The transverse-field Ising model on an 11-site fragment of the face-centred cubic lattice, at Γ = 4

With Pauli matrices on 11 sites, H = C − Γ Σ Xᵢ and C = Σ J ZᵢZⱼ over 20 bonds:
J = 1 on 1–4, 1–6, 1–7, 1–9, 2–5, 2–7, 2–8, 2–10, 3–4, 3–5, 4–6, 4–7, 5–7, 5–8, 6–9, 7–9, 7–10, 8–10, 9–11, 10–11
Bound the lowest energy E₀.

Bounds are rounded outwards (lower ones down, upper ones up), and the values g(b) are rounded down before they are summed. Errors come from the printed bounds.

C is least, −12, in 8 configurations, such as {4,5,9,10} down, which frustrates 1–6, 1–7, 2–7, 2–8. So −12 − 11×4 = −56 ≤ E₀ ≤ −44, the energy with every X = 1. Give each site half of its bonds' energy, of size at most ½Σ|J|. Xᵢ anticommutes with that, so E₀ ≥ −2×√(4² + 1²) − 2×√(4² + 1.5²) − 6×√(4² + 2²) − √(4² + 3²) ≥ −48.624.

No off-diagonal element is positive, so E₀ ≥ min Hψ/ψ over configurations, for any ψ > 0 (Barta). Take ψ = r^(C/2) with r = 0.893. If flipping site i raises C by 2bᵢ, then Hψ/ψ = Σ g(bᵢ) with g(b) = −b/2 − 4×0.893ᵇ, which is at least −5.029 at b = 6, −4.544 at 4, −4.349 at 3, −4.19 at 2, −4.072 at 1, −4 at 0, −3.98 at −1, −4.016 at −2, −4.118 at −3, −4.291 at −4, −4.888 at −6. The worst configuration at each value of C:
C | configurations | down spins of the worst | Hψ/ψ
−12 | 8 | {4,5,9,10} | 4g(4) + 3g(2) + 2g(1) + 2g(0) ≥ −46.89
−10 | 8 | {4,5,6,9,10} | 2g(4) + 6g(2) + g(1) + g(0) + g(−1) ≥ −46.28
−8 | 56 | {3,6,7,8} | g(6) + 2g(3) + 3g(2) + 4g(0) + g(−2) ≥ −46.313
−6 | 172 | {1,2,4,5,6,9,10} | g(6) + g(3) + 4g(2) + 3g(0) + g(−2) + g(−3) ≥ −46.272
−4 | 266 | {4,5,9} | 3g(4) + g(2) + g(1) + 3g(0) + g(−1) + g(−2) + g(−4) ≥ −46.181
−2 | 388 | {3,6,7} | g(6) + g(3) + 2g(2) + 3g(0) + 3g(−2) + g(−3) ≥ −45.924
0 | 404 | {1,2,4,5,7,9,10} | 2g(3) + 2g(2) + 4g(0) + 2g(−2) + g(−6) ≥ −45.998
2 | 280 | {1,4,5,6,7,9,10} | 5g(2) + g(1) + 2g(−2) + g(−3) + 2g(−4) ≥ −45.754
4 | 214 | {4,9} | 2g(4) + g(1) + 3g(0) + g(−2) + g(−3) + 3g(−4) ≥ −46.167
6 | 112 | {1,2,4,5,6,7,9,10} | g(3) + 2g(2) + 2g(0) + 3g(−2) + g(−3) + g(−4) + g(−6) ≥ −46.074
8 | 48 | {1,3} | g(4) + g(2) + g(0) + g(−1) + 3g(−2) + g(−3) + 3g(−4) ≥ −45.753
10 | 60 | {3,6} | g(3) + g(2) + g(0) + 4g(−2) + g(−3) + 2g(−4) + g(−6) ≥ −46.191
12 | 22 | {1,2,4…10} | 2g(2) + 4g(−2) + 2g(−3) + 2g(−4) + g(−6) ≥ −46.15
14 | 4 | {6} | g(3) + 5g(−2) + g(−3) + 3g(−4) + g(−6) ≥ −46.308
16 | 4 | {3} | g(2) + 3g(−2) + 2g(−3) + 4g(−4) + g(−6) ≥ −46.526
20 | 2 | {} | 2g(−2) + 2g(−3) + 6g(−4) + g(−6) ≥ −46.902
So Barta's bound is E₀ ≥ −46.902.

The eigenvector certifies −45.12913 ≤ E₀ ≤ −45.12912. It has mean X ≈ 0.98, and weight ≈ 0.018 on the 8 minima of C. Optimized Barta and Rayleigh bounds, with sizes counted after symmetry, and errors from that upper end relative to the 1.12912 that it gains below −44:
  log ψ ∝ C (1 parameter): −46.890 (156%) and −45.113 (1.4%)
  a weight per bond (6 parameters): −46.436 (116%) and −45.116 (1.2%)
  + ZᵢZⱼ at distance 2 (15 parameters, 0.1 s): −45.303 (15%) and −45.12870 (0.037%)
  + all ZᵢZⱼ (20 parameters, 0.1 s): −45.209 (7.1%) and −45.12906 (<0.01%)
  + any function of each bᵢ (29 parameters, 0.2 s): −45.150 (1.8%) and −45.12911 (<0.01%)
Minimizing ⟨H⟩ subject only to ⟨O†O⟩ ≥ 0 needs no enumeration. It gives −45.152 (2.0%; 65 moments) with O spanned by 1 and single Paulis, −45.152 (2.0%; 149 moments) with bond ZZ too and −45.12937 (0.022%; 1007 moments, 1 s) with all bond strings.

The two simple lower bounds at other fields, each retuned, with wC shared out among the sites and the rest bounded by C's minimum:
Γ | w | anticommutation ≥ | r | Barta ≥ | E₀ ≤
0.25 | 0.1 | −14.24 | 0.54 | −13.08 | −12.62
1 | 0.4 | −20.94 | 0.723 | −18.11 | −15.99
3 | 1 | −38.91 | 0.865 | −36.65 | −34.48
10 | 1 | −111.96 | 0.9529 | −111.28 | −110.47